A particle in a convex pentagon

The vertices are A(0, 0), B(5, 0), C(8, 1), D(4, 2) and E(1, 2). Bound the lowest eigenvalue λ of the continuum −∇² with hard walls.

Bounds are rounded outwards (lower ones down, upper ones up), and mean energies are rounded up. Gaps and errors come from the printed bounds.

Each side has a linear function d that vanishes on it, and a point's distance from it is d/|∇d|.

side | function | length | value at (2, 1) | length/distance
AB | d₁ = y | 5 | 1 | 5
BC | d₂ = 3y + 5 − x | √10 | 6 | 5/3
CD | d₃ = 12 − x − 4y | √17 | 6 | 17/6
DE | d₄ = 2 − y | 3 | 1 | 3
EA | d₅ = 2x − y | √5 | 3 | 5/3

The area is S = 11.5, the perimeter P = 17.521, and the last column adds up to Q = 14.167. As d₁ + d₄ = 2, the inradius is R ≤ 2/(1 + 1) ≤ 1.000. With j = 2.4048255… the first zero of J₀, the classical inequalities for convex regions give:

name | inequality | bound
Hersch | λ ≥ (π/2R)² | 2.467
Makai | λ ≥ (πP/4S)² | 1.431
Faber–Krahn | λ ≥ πj²/S | 1.579
Pólya–Szegő | λ ≤ j²Q/2S | 3.563
Pólya | λ ≤ (πP/2S)² | 5.728

Next, |∇ψ|² = (∂yψ)² + (∂xψ)². The longest chords in these directions are 2×(0, 1) (between E and (1, 0)) and (15/2)×(1, 0) (between C and (1/2, 1)). On a chord t×v, the squared derivative along v costs at least π²/t², so λ ≥ π²(1/4 + 4/225) ≥ 2.642.

Barta's bound is the infimum of −∇²φ/φ for a positive φ. With φ = d₁ d₃^0.1 d₄^0.9 d₅^0.3 that ratio is

1.53/d₃² + 0.09/d₄² + 1.05/d₅² + 0.8/(d₁d₃) + 1.8/(d₁d₄) + 0.6/(d₁d₅) − 0.72/(d₃d₄) − 0.12/(d₃d₅) − 0.54/(d₄d₅).

Exact Bernstein coefficients on 26 triangles show it to be at least 2. At (3.1, 1.1), where d = (1.1, 5.2, 4.5, 0.9, 5.1), it is 2.013. This bound is below Hersch's.

Crouzeix–Raviart elements prove λ₂ ≥ 4.01, so Temple's bound is mean − variance/(4.01 − mean). The trial states are d₁d₂d₃d₄d₅ times a polynomial. The mean energy and variance below belong to the polynomial that is best for Temple, and Rayleigh's upper bound has its own.

degree | terms | mean | variance | Temple | Rayleigh | gap/Rayleigh | time
0 | 1 | 3.300 | 7.75 | no bound | 3.300 | – | 7 ms
1 | 3 | 3.195 | 5.43 | no bound | 3.155 | – | 8 ms
2 | 6 | 3.004 | 4.07 | no bound | 2.946 | – | 10 ms
4 | 15 | 3.227 | 1.1979 | 1.697 | 2.913 | 42% | 20 ms
6 | 28 | 3.287 | 0.731 | 2.275 | 2.899 | 22% | 30 ms
8 | 45 | 3.290 | 0.5883 | 2.472 | 2.8923 | 15% | 50 ms

Lehmann–Goerisch with 836 quintic finite-element functions gives 2.887499 ≤ λ ≤ 2.887502. Measured from the latter, Temple's error at degree 8 is about 87 times Rayleigh's. At D, with 166.0°, ψ grows as r^1.08, but these polynomials as r².